Heat-bath dynamics of the paths of a 3-state Markov chain

A doubly infinite sequence of the letters a, b, c is a stationary Markov chain, whose transition matrix is [[3,1,2], [2,2,2], [1,4,1]]/6. At rate 1 each site is redrawn given all the others. Bound the generator's gap Δ in equilibrium.

All bounds are rounded outwards (lower ones down, upper ones up). The percentage width comes from the printed bounds.

Minus the generator is H = Σhᵢ, with projectors hᵢ = 1 − (conditional average over site i). In each context, with a dot for that site, the odds of a:b:c are
9:2:2 in a·a
3:2:8 in a·b
3:1:1 in a·c
3:2:1 in b·a
1:2:4 in b·b
2:2:1 in b·c
3:8:1 in c·a
1:8:4 in c·b
2:8:1 in c·c

Path coupling gives Δ ≥ κ if a one-site difference between two copies always heals faster, by κ, than it spreads. The difference heals at rate 1, and spreads at the total variation by which it shifts a neighbour's law. When the site beyond is a, b, c, that is:
difference | left | right | worst total
a/b | 6/13, 17/42, 35/156 | 5/26, 12/91, 1/5 | 43/65
a/c | 6/65, 1/10, 3/44 | 20/39, 6/13, 29/55 | 69/110
b/c | 27/65, 13/35, 31/143 | 1/3, 30/91, 18/55 | 146/195
So κ = 1 − 146/195 = 49/195.

H² is H plus anticommutators, and only nearby ones can be negative. They obey {hᵢ,hⱼ} ≥ −c(hᵢ + hⱼ), with c the largest canonical correlation below 1 between the two sites, given the rest. The leading cases, one for each nonzero value:
context | joint weights | c²
a··a | [[27,6,6], [6,4,2], [6,16,2]] | 43940x² − 10283x + 18 = 0, x = 0.2323
a··b | [[9,6,24], [2,4,8], [2,16,8]] | 999635x² − 196716x + 432 = 0, x = 0.1946
a··c | [[9,3,3], [2,2,1], [2,8,1]] | 232375x² − 55380x + 108 = 0, x = 0.2364
b··a | [[9,2,2], [6,4,2], [3,8,1]] | 3640x² − 719x + 2 = 0, x = 0.1947
b··b | [[3,2,8], [2,4,8], [1,8,4]] | 41405x² − 6929x + 24 = 0, x = 0.1638
b··c | [[6,2,2], [4,4,2], [2,8,1]] | 19250x² − 3855x + 12 = 0, x = 0.1971
c··a | [[9,2,2], [24,16,8], [3,8,1]] | 89232x² − 9467x + 24 = 0, x = 0.1035
c··b | [[3,2,8], [8,16,32], [1,8,4]] | 338338x² − 31057x + 96 = 0, x = 0.08859
c··c | [[6,2,2], [16,16,8], [2,8,1]] | 157300x² − 16865x + 48 = 0, x = 0.1043
So c ≤ 0.487: H² ≥ (1 − 2c)H gives Δ ≥ 0.026.

The transfer matrix on a, b, c is [[3,1,2], [2,2,2], [1,4,1]]/6. From (6x + 1)(6x − 1)(x − 1) = 0 its top eigenvalue is 1, with left vector (12, 13, 10) and right (1, 1, 1). So P(aa) = 6/35, P(ab) = 2/35, P(ac) = 4/35, P(ba) = 13/105, P(bb) = 13/105, P(bc) = 13/105, P(ca) = 1/21, P(cb) = 4/21, P(cc) = 1/21.

Upper bounds. A test function Σₓe^(ikx)uₓ gives Δ ≤ f/S, its Dirichlet form over its variance, per site. Below, [w] is 1 where the string w occurs and 0 elsewhere. For u = [a] at k = 0, f sums probability × rate × |change|² over one direction of each move that contributes: a(b→a)a 2/105 × 9/13 × 1; a(b→a)b 2/105 × 3/13 × 1; a(b→a)c 2/105 × 3/5 × 1; a(c→a)a 2/105 × 9/13 × 1; a(c→a)b 8/105 × 3/13 × 1; a(c→a)c 2/105 × 3/5 × 1; b(b→a)a 13/315 × 1/2 × 1; b(b→a)b 13/315 × 1/7 × 1; b(b→a)c 13/315 × 2/5 × 1; b(c→a)a 13/630 × 1/2 × 1; b(c→a)b 26/315 × 1/7 × 1; b(c→a)c 13/630 × 2/5 × 1; c(b→a)a 4/63 × 1/4 × 1; c(b→a)b 4/63 × 1/13 × 1; c(b→a)c 4/63 × 2/11 × 1; c(c→a)a 1/126 × 1/4 × 1; c(c→a)b 2/63 × 1/13 × 1; c(c→a)c 1/126 × 2/11 × 1. S is the Fourier sum of the covariances at all distances, and both come from unrounded values. The best few distinct bounds from each length of string, with k the best multiple of π/2 or π/3 for each u:
u | mean | covariance at distance 0, 1, … | k | S | f | Δ ≤
[a] | 12/35 | 276/1225, 66/1225, 23/3675 | 0 | 0.3490 | 0.1828 | 0.524
[c] | 2/7 | 10/49, −5/147, 5/882 | π | 2/7 | 0.1662 | 0.582
[a] − [b] | −1/35 | 874/1225, 139/1225, 437/22050 | 0 | 0.9877 | 0.5836 | 0.591
[b] − [c] | 3/35 | 796/1225, −184/1225, 199/11025 | π | 244/245 | 0.534 | 0.537
[aa] | 6/35 | 174/1225, 69/1225, 33/2450 | 0 | 0.2856 | 0.1991 | 0.698
[cb] | 4/21 | 68/441, −16/441, 8/1323 | π | 76/315 | 0.1886 | 0.782
[aaa] | 3/35 | 96/1225, 87/2450, 69/4900 | 0 | 0.1853 | 0.1655 | 0.894
[bcb] | 26/315 | 0.0757, −676/99225, 0.0115 | π | 0.11451 | 0.11085 | 0.969
Optimizing u on 2, 3, 4, 5 sites (6, 18, 54, 162 parameters, 0.2 s) gives Δ ≤ 0.5207, 0.5154, 0.5153, 0.5153 at k = 0.

Lower bounds. Let εₘ be the least nonzero level of m consecutive terms with the worst fixed boundary. Terms more than 1 apart commute, so their products are ≥ 0, and ‖h‖ ≤ 1. Squaring the block and adding its translates, as Knabe did, then gives Δ ≥ (mεₘ − 1)/(m − 1). Gosset and Mozgunov's weights j(m + 1 − j) on the terms give (35/32)(ε₅ − 1/7) at m = 5. A semidefinite program also finds a γ for which H² − γH splits into positive m-term pieces and positive distant products, so Δ ≥ γ.
m | largest matrix | εₘ ≥ | that boundary | Knabe | Gosset–Mozgunov | unknowns in the program | γ | seconds
2 | 9 | 0.5138 | a…c | 0.0276 | 0.0276 | 27 | 0.471 | 0.06
3 | 27 | 0.5235 | a…a | 0.285 | 0.310 | 324 | 0.5133 | 0.2
4 | 81 | 0.5116 | a…c | 0.3488 | 0.370 | – | not run | 0.04
5 | 243 | 0.5138 | a…a | 0.392 | 0.405 | – | not run | 0.3

So 0.5133 ≤ Δ ≤ 0.5153, a width of 0.39% of the upper bound.